Which occupied and virtual blocks of T1 and T2 matter: 6 electrons in 6 orbitals of dihydroxycarbene with its O1–C and C–O3 bonds stretched to 1.50 Å

Dihydroxycarbene (CH₂O₂, SMILES O[C]O, with its heavy atoms numbered from the left), with its O1–C and C–O3 bonds stretched from 1.29 to 1.50 Å. We keep 6 electrons in 6 localized RHF/cc-pVDZ orbitals, and freeze the other 18. Filled in the mean field: 1 = p(O1), 2 = σ(O1–C), 3 = σ(C–O3). Empty: 4 = σ*(O1–C), 5 = σ*(C–O3), 6 = p(C).

H = Σ h_pq E_pq + ½ Σ (pq|rs)(E_pq E_rs − δ_qr E_ps), where E_pq = a_p†a_q + b_p†b_q, and a and b annihilate up and down electrons. Our bounds are for this finite model, defined by these rounded integrals, with h_pq = h_qp, (pq|rs) = (qp|rs) = (rs|pq) and all others zero. Repulsion integrals under 8 were replaced by their mean field. All energies are in millihartree.
h11 = −2972, h22 = −3601, h33 = −2942, h44 = −2523, h55 = −2114, h66 = −2322, h16 = 112, h23 = −64, h24 = −229, h25 = −5, h34 = 88, h35 = −142, h45 = 130
(11|11) = 706, (11|22) = 622, (11|33) = 264, (11|44) = 516, (11|55) = 300, (11|66) = 362, (22|22) = 795, (22|33) = 349, (22|44) = 655, (22|55) = 406, (22|66) = 455, (33|33) = 795, (33|44) = 406, (33|55) = 655, (33|66) = 455, (44|44) = 637, (44|55) = 474, (44|66) = 509, (55|55) = 637, (55|66) = 509, (66|66) = 568
(12|12) = 56, (14|14) = 23, (16|16) = 54, (24|24) = 174, (25|25) = 15, (26|26) = 15, (34|34) = 15, (35|35) = 174, (36|36) = 15, (45|45) = 33, (46|46) = 32, (56|56) = 32
(11|16) = −112, (11|24) = 152, (11|25) = −17, (11|34) = −24, (11|35) = 45, (11|45) = −17, (22|16) = −47, (22|24) = 98, (22|25) = −13, (22|34) = −34, (22|35) = 79, (22|45) = −20, (33|16) = 47, (33|24) = −79, (33|25) = 34, (33|34) = 13, (33|35) = −98, (33|45) = −20, (44|16) = −8, (44|34) = −20, (44|35) = 95, (55|16) = 52, (55|24) = −95, (55|25) = 20, (66|16) = 53, (66|23) = 8, (66|24) = −83, (66|35) = 83, (66|45) = 11
(12|14) = 23, (12|46) = −24, (14|26) = −12, (16|24) = −76, (16|35) = 12, (23|24) = −14, (23|25) = 8, (23|34) = −8, (23|35) = 14, (23|45) = −10, (24|25) = −16, (24|35) = −30, (24|45) = −10, (25|34) = −8, (25|45) = −17, (26|46) = −17, (34|35) = −16, (34|45) = 17, (35|45) = 10, (36|56) = 17

We want the energy E of the lowest singlet to within 0.2, using only some blocks of the three-index conditions. A block takes each factor from one class of the mean field's orbitals: occupied (o), {1,2,3}; virtual (v), {4,5,6}. The variational 2-RDM (two-electron reduced density matrix) lower bound, or bootstrap, is a semidefinite program. Its unknowns are the one- and two-body moments (expectation values), and it minimizes ⟨H⟩ under conditions that the true state meets. The moments that it finds, the minimizer, need not be those of any state. They can be taken real, and averaged over spin rotations and the changes of orbitals' signs that leave H unchanged. We start with the sum rules ⟨N⟩ = 6, ⟨E_pq N⟩ = 6⟨E_pq⟩ and ⟨S²⟩ = 0, and with ⟨O†O⟩ ≥ 0 for every O that removes two electrons (the P condition), adds two (Q) or moves one (G). At each step we try further conditions, shortlist them, and from that list keep the cheapest that meets the target, or else the cheapest that gains at least nine tenths as much as the best. A new block can be a matrix of its own, or share one with other blocks, which adds the entries between them. If it joins the last matrix that we kept, we count only the rise in cost.

For orbital 1, say, α1 = a1†a1, β1 = b1†b1, α1′ = 1 − α1, n1 = E11, m1 = 2 − n1, and z1 projects on zero occupation. A configuration lists the number of electrons in each orbital. The upper bound comes from a trial state, here the lowest singlet eigenvector, at −11957.368. Its main configurations, with their weights rounded down, are 222000 96.3%, 112101 0.93%, 220020 0.86%, 202200 0.74%, 122001 0.63%, 022002 0.27%. Numbers are computed in floating point unless they are called proved. Proved bounds are rounded outwards. Unproved energies and gains can be off by 1 in their last digit, as we round them so that they add up. Working uses the printed numbers, an expectation value given without working uses the unrounded moments, and a 0 may be a small number rounded.

Step 1. P, Q and G give −11959.490, which leaves a gap of 2.122. We show a few of the moments, rounded, in units of 10⁻⁴. We mostly pick ones that differ a lot from the trial state's, or that a test below depends on.
moment | meaning | trial state | minimizer
z3 | σ(C–O3) empty | 92 | 98
m3n5 | holes in σ(C–O3) times electrons in σ*(C–O3) | 367 | 388
m3n6 | holes in σ(C–O3) times electrons in p(C) | 8 | 149
n5n6 | electrons in σ*(C–O3) times electrons in p(C) | 6 | 122
E23E54 | electrons from σ(C–O3) to σ(O1–C) and from σ*(O1–C) to σ*(C–O3) | 72 | 133
E52E43 | electrons from σ(O1–C) to σ*(C–O3) and from σ(C–O3) to σ*(O1–C) | −19 | 264
E61E42 | electrons from p(O1) to p(C) and from σ(O1–C) to σ*(O1–C) | 1859 | 1944
Against the trial state, the minimizer changes the terms of H that move no electrons by +3.77. Among the others, it saves most on moving two electrons from p(O1) and σ(O1–C) to σ*(O1–C) and p(C) (−1.36), then two electrons from σ(O1–C) and σ(C–O3) to σ*(O1–C) and σ*(C–O3) (−0.72), then an electron from p(O1) to p(C) (−0.60).
With K = n4 + n5 + n6 electrons excited, ⟨K(K − 1)⟩/⟨K⟩ would be 1 for double excitations alone. It is 0.95 in the trial state and 1.50 in the minimizer, whose excitations come in larger bunches.

To find the numbered tests, we scan thousands of simple three-index inequalities at the minimizer, and pick a few that it breaks, favouring short ones with a large estimated gain.

Erdahl's T2 condition is ⟨O†O + OO†⟩ ≥ 0 for any sum O of products of a creator followed by two annihilators. The three-body terms cancel.
(1) This tests the amplitude for moving two electrons from σ(C–O3) and σ*(O1–C) to σ(O1–C) and σ*(C–O3) with the T2 operators u = b3†a3a5 and v = b2†a3a4, writing (u,v) for ⟨u†v + vu†⟩.
(u,u) = ⟨α3β3′α5 + α3′β3α5′⟩ = ⟨α3′ − α3′β3′ − α3′α5 + β3′α5⟩ = 100 − 98 − 98 + 96 = 0
(v,v) = ⟨β2′α3α4 + β2α3′α4′⟩ = ⟨α3′ − β2′α3′ + β2′α4 − α3′α4⟩ = 100 − 28 + 85 − 16 = 141
(u,v) = ⟨−a5†b2†b3a4⟩ = −28
For O = 8u + v, (O,O) = 64(0) + 141 + 16(−28) = −307, which is impossible. The trial state gives 90.

T1 is like T2, but for products of three annihilators.
(2) This tests a diagonal element of T1 on σ(C–O3), σ*(C–O3) and p(C), with u = a3a5a6.
(u,u) = ⟨α3α5α6 + α3′α5′α6′⟩ = ⟨α3′ − α3′α5 − α3′α6 + α5α6⟩ = 100 − 98 − 39 + 31 = −6, which is impossible. The trial state gives 2.

A condition's cost is its number of Lagrange multipliers: one for an equation or inequality, and r(r + 1)/2 for each spin block with r rows, which makes 2034 for P, Q and G. Its least eigenvalue is that of its matrix at the current minimizer, in the moments' units, with a row for each distinct product of operators. Its gain is the rise in the bound when we add it and solve again.
condition | cost | least eigenvalue | gain
T1 on ooo | 37 | 9700 | 0.000
T1 on oov | 423 | −13 | 0.729
T1 on ovv | 423 | −19 | 0.702
T1 on vvv | 37 | 9706 | 0.000
T2 on o†oo | 423 | −9.6 | 0.017
T2 on o†ov | 1863 | −16 | 0.691
T2 on o†vv | 423 | 9677 | 0.000
T2 on v†oo | 423 | 9685 | 0.000
T2 on v†ov | 1863 | −16 | 0.590
T2 on v†vv | 423 | −2.5 | 0.011
We keep T1 on oov, and the gap falls to 1.393.

Step 2. The unit is now 10⁻⁵.
moment | meaning | trial state | minimizer
z3 | σ(C–O3) empty | 919 | 958
m1m3 | holes in p(O1) times holes in σ(C–O3) | 62 | 914
m1n5 | holes in p(O1) times electrons in σ*(C–O3) | 57 | 868
m3n6 | holes in σ(C–O3) times electrons in p(C) | 81 | 1031
E61E42 | electrons from p(O1) to p(C) and from σ(O1–C) to σ*(O1–C) | 18586 | 19247
⟨K(K − 1)⟩/⟨K⟩ is 1.31, against 0.95 in the trial state.

(3) This tests the amplitude for moving two electrons from σ(C–O3) and σ*(O1–C) to σ(O1–C) and σ*(C–O3) with the T2 operators u = b3†a3a5, v = b3†a2a4 and w = b2†a3a4.
(u,u) = ⟨α3β3′α5 + α3′β3α5′⟩ = ⟨α3′ − α3′β3′ − α3′α5 + β3′α5⟩ = 990 − 958 − 954 + 933 = 11
(v,v) = ⟨α2β3′α4 + α2′β3α4′⟩ = ⟨α2′ − α2′β3′ − α2′α4 + β3′α4⟩ = 1370 − 133 − 1339 + 133 = 31
(w,w) = ⟨β2′α3α4 + β2α3′α4′⟩ = ⟨α3′ − β2′α3′ + β2′α4 − α3′α4⟩ = 990 − 133 + 835 − 119 = 1573
(u,v) = ⟨a3†a5†a4a2⟩ = 1
(u,w) = ⟨−a5†b2†b3a4⟩ = −170
(v,w) = ⟨−a3†b3†b2a2⟩ = −168
For O = 7u + 4v + w, (O,O) = 49(11) + 16(31) + 1573 + 56(1) + 14(−170) + 8(−168) = −1060, which is impossible. The trial state gives 650.

(4) This tests the amplitude for moving an electron from σ(C–O3) to σ*(O1–C) with the T1 operators u = a1a3a5, v = a1a2a4 and w = a1a4a5.
(u,u) = ⟨α1α3α5 + α1′α3′α5′⟩ = ⟨α5 + α1′α3′ − α1′α5 − α3′α5⟩ = 968 + 223 − 225 − 954 = 12
(v,v) = ⟨α1α2α4 + α1′α2′α4′⟩ = ⟨α4 + α1′α2′ − α1′α4 − α2′α4⟩ = 1417 + 224 − 297 − 1339 = 5
(w,w) = ⟨α1α4α5 + α1′α4′α5′⟩ = ⟨α1′ − α1′α4 − α1′α5 + α4α5⟩ = 1301 − 297 − 225 + 85 = 864
(u,v) = ⟨a3†a5†a4a2⟩ = 1
(u,w) = ⟨−a4†a3α1′ + a4†a3α5⟩ = −(−124) + 11 = 135
(v,w) = ⟨a5†a2α1′ − a5†a2α4⟩ = −96 − (−12) = −84
For O = 6u − 5v − w, (O,O) = 36(12) + 25(5) + 864 − 60(1) − 12(135) + 10(−84) = −1099, which is impossible. The trial state gives 1493.

From here on we list a block on its own only if its least eigenvalue is negative, and among the six lowest for single blocks. We try only a few shared matrices: up to five that add a block to the last matrix that we kept and, from step 3, up to two that pair new blocks of the other type, T1 or T2. Where there are more to choose from, we compare their least eigenvalues, and favour low ones. We solve with 12 conditions, and list 6.
condition | cost | least eigenvalue | gain
T1 on ovv | 423 | −28 | 0.081
T2 on o†ov | 1863 | −42 | 0.133
T2 on v†ov | 1863 | −19 | 0.045
T1 on oov and ooo in one matrix | 262 | −43 | 0.095
T1 on oov and ovv in one matrix | 1233 | −104 | 0.479
T1 on oov and vvv in one matrix | 262 | −40 | 0.204
The last addition has cut the gain of T1 on ovv from 0.702 to 0.081. We keep T1 on oov and ovv in one matrix, and the gap falls to 0.914.

Step 3. The unit is now 10⁻⁴.
moment | meaning | trial state | minimizer
m1m3 | holes in p(O1) times holes in σ(C–O3) | 6 | 81
m1n5 | holes in p(O1) times electrons in σ*(C–O3) | 6 | 76
m3n6 | holes in σ(C–O3) times electrons in p(C) | 8 | 85
E42² | a pair from σ(O1–C) to σ*(O1–C) | −1691 | −1723
E61E42 | electrons from p(O1) to p(C) and from σ(O1–C) to σ*(O1–C) | 1859 | 1905
⟨K(K − 1)⟩/⟨K⟩ is 1.23, against 0.95 in the trial state.

We solve with 12 conditions, and list 6.
condition | cost | least eigenvalue | gain
T2 on o†ov | 1863 | −1.1 | 0.033
T2 on v†ov | 1863 | −0.21 | 0.002
T1 on oov, ovv and ooo in one matrix | 487 | −6.8 | 0.275
T1 on oov, ovv and vvv in one matrix | 487 | −4.9 | 0.226
T2 on o†vv and v†ov in one matrix | 3987 | −6.0 | 0.121
T2 on o†ov and v†ov in one matrix | 7371 | −3.1 | 0.111
We keep T1 on oov, ovv and ooo in one matrix, and the gap falls to 0.639.

Step 4.
moment | meaning | trial state | minimizer
m1m3 | holes in p(O1) times holes in σ(C–O3) | 6 | 32
m1n5 | holes in p(O1) times electrons in σ*(C–O3) | 6 | 28
m3n6 | holes in σ(C–O3) times electrons in p(C) | 8 | 32
E42² | a pair from σ(O1–C) to σ*(O1–C) | −1691 | −1717
E61E42 | electrons from p(O1) to p(C) and from σ(O1–C) to σ*(O1–C) | 1859 | 1898
Against the trial state, the minimizer changes the terms of H that move no electrons by +1.80. Among the others, it saves most on moving two electrons from p(O1) and σ(O1–C) to σ*(O1–C) and p(C) (−0.63), then a pair from σ(O1–C) to σ*(O1–C) (−0.46), then a pair from p(O1) to p(C) (−0.27).

We solve with 10 conditions, and list 5.
condition | cost | least eigenvalue | gain
T2 on o†ov | 1863 | −0.15 | 0.001
T2 on v†ov | 1863 | −0.02 | 0.000
T1 on oov, ovv, ooo and vvv in one matrix | 552 | −1.3 | 0.073
T2 on o†vv and v†ov in one matrix | 3987 | −0.70 | 0.032
T2 on o†ov and v†ov in one matrix | 7371 | −0.49 | 0.016
We keep T1 on oov, ovv, ooo and vvv in one matrix, and the gap falls to 0.566.

Step 5.
moment | meaning | trial state | minimizer
m1m3 | holes in p(O1) times holes in σ(C–O3) | 6 | 26
m1n5 | holes in p(O1) times electrons in σ*(C–O3) | 6 | 24
m3n6 | holes in σ(C–O3) times electrons in p(C) | 8 | 27
E42² | a pair from σ(O1–C) to σ*(O1–C) | −1691 | −1718
E61E42 | electrons from p(O1) to p(C) and from σ(O1–C) to σ*(O1–C) | 1859 | 1895

We solve with 8 conditions, and list 4.
condition | cost | least eigenvalue | gain
T2 on o†ov | 1863 | −0.12 | 0.001
T2 on v†ov | 1863 | −0.04 | 0.000
T2 on o†ov and v†ov in one matrix | 7371 | −0.52 | 0.019
T2 on o†vv and v†ov in one matrix | 3987 | −0.35 | 0.015
We keep T2 on o†ov and v†ov in one matrix, and the gap falls to 0.547.

Step 6.
moment | meaning | trial state | minimizer
m1m3 | holes in p(O1) times holes in σ(C–O3) | 6 | 24
m1n5 | holes in p(O1) times electrons in σ*(C–O3) | 6 | 22
m3n6 | holes in σ(C–O3) times electrons in p(C) | 8 | 26
E42² | a pair from σ(O1–C) to σ*(O1–C) | −1691 | −1720
E61E42 | electrons from p(O1) to p(C) and from σ(O1–C) to σ*(O1–C) | 1859 | 1895

We solve with 8 conditions, and list 4.
condition | cost | least eigenvalue | gain
T2 on o†ov, v†ov and o†oo in one matrix | 3825 | −0.62 | 0.016
T2 on o†ov, v†ov and o†vv in one matrix | 3825 | −0.96 | 0.033
T2 on o†ov, v†ov and v†oo in one matrix | 3825 | −1.2 | 0.032
T2 on o†ov, v†ov and v†vv in one matrix | 3825 | −0.67 | 0.022
We keep T2 on o†ov, v†ov and o†vv in one matrix, and the gap falls to 0.514.

Step 7.
moment | meaning | trial state | minimizer
m1 | holes in p(O1) | 228 | 241
m1m3 | holes in p(O1) times holes in σ(C–O3) | 6 | 22
m3n6 | holes in σ(C–O3) times electrons in p(C) | 8 | 23
E42² | a pair from σ(O1–C) to σ*(O1–C) | −1691 | −1720
E61E42 | electrons from p(O1) to p(C) and from σ(O1–C) to σ*(O1–C) | 1859 | 1897
Against the trial state, the minimizer changes the terms of H that move no electrons by +1.60. Among the others, it saves most on moving two electrons from p(O1) and σ(O1–C) to σ*(O1–C) and p(C) (−0.59), then a pair from σ(O1–C) to σ*(O1–C) (−0.51), then an electron from p(O1) to p(C) (−0.24).

We solve with 6 conditions, and list 3.
condition | cost | least eigenvalue | gain
T2 on o†ov, v†ov, o†vv and o†oo in one matrix | 4635 | −2.5 | 0.083
T2 on o†ov, v†ov, o†vv and v†oo in one matrix | 4635 | −1.4 | 0.048
T2 on o†ov, v†ov, o†vv and v†vv in one matrix | 4635 | −1.8 | 0.068
We keep T2 on o†ov, v†ov, o†vv and o†oo in one matrix, and the gap falls to 0.431.

We stop here, at our limit of seven steps.

T2′ extends T2 by letting each of its two squares add its own single annihilators, on any of the same orbitals, to O.
These seven additions cost 18526, and fall short of the target. Leaving out each matrix in turn would lose 0.028 and 0.135. For comparison, P, Q and G would leave 0.566 with all of T1 at a cost of 2695, or 0.058 with all of T2′ at a cost of 30201.

For the conditions that we kept, the Lagrange multipliers write H as a constant plus terms with nonnegative expectation values (a sum-of-squares certificate, too long to print). Rounding them and the trial state, checking in exact arithmetic and rounding the result outwards proves −11957.799 ≤ E ≤ −11957.367.
Evaluating the certificate in the trial state shows where the remaining gap is, rounded so as to add up: 0.013 in P, 0.031 in Q, 0.291 in G, 0.024 in T1 on oov, ovv, ooo and vvv in one matrix and 0.072 in T2 on o†ov, v†ov, o†vv and o†oo in one matrix.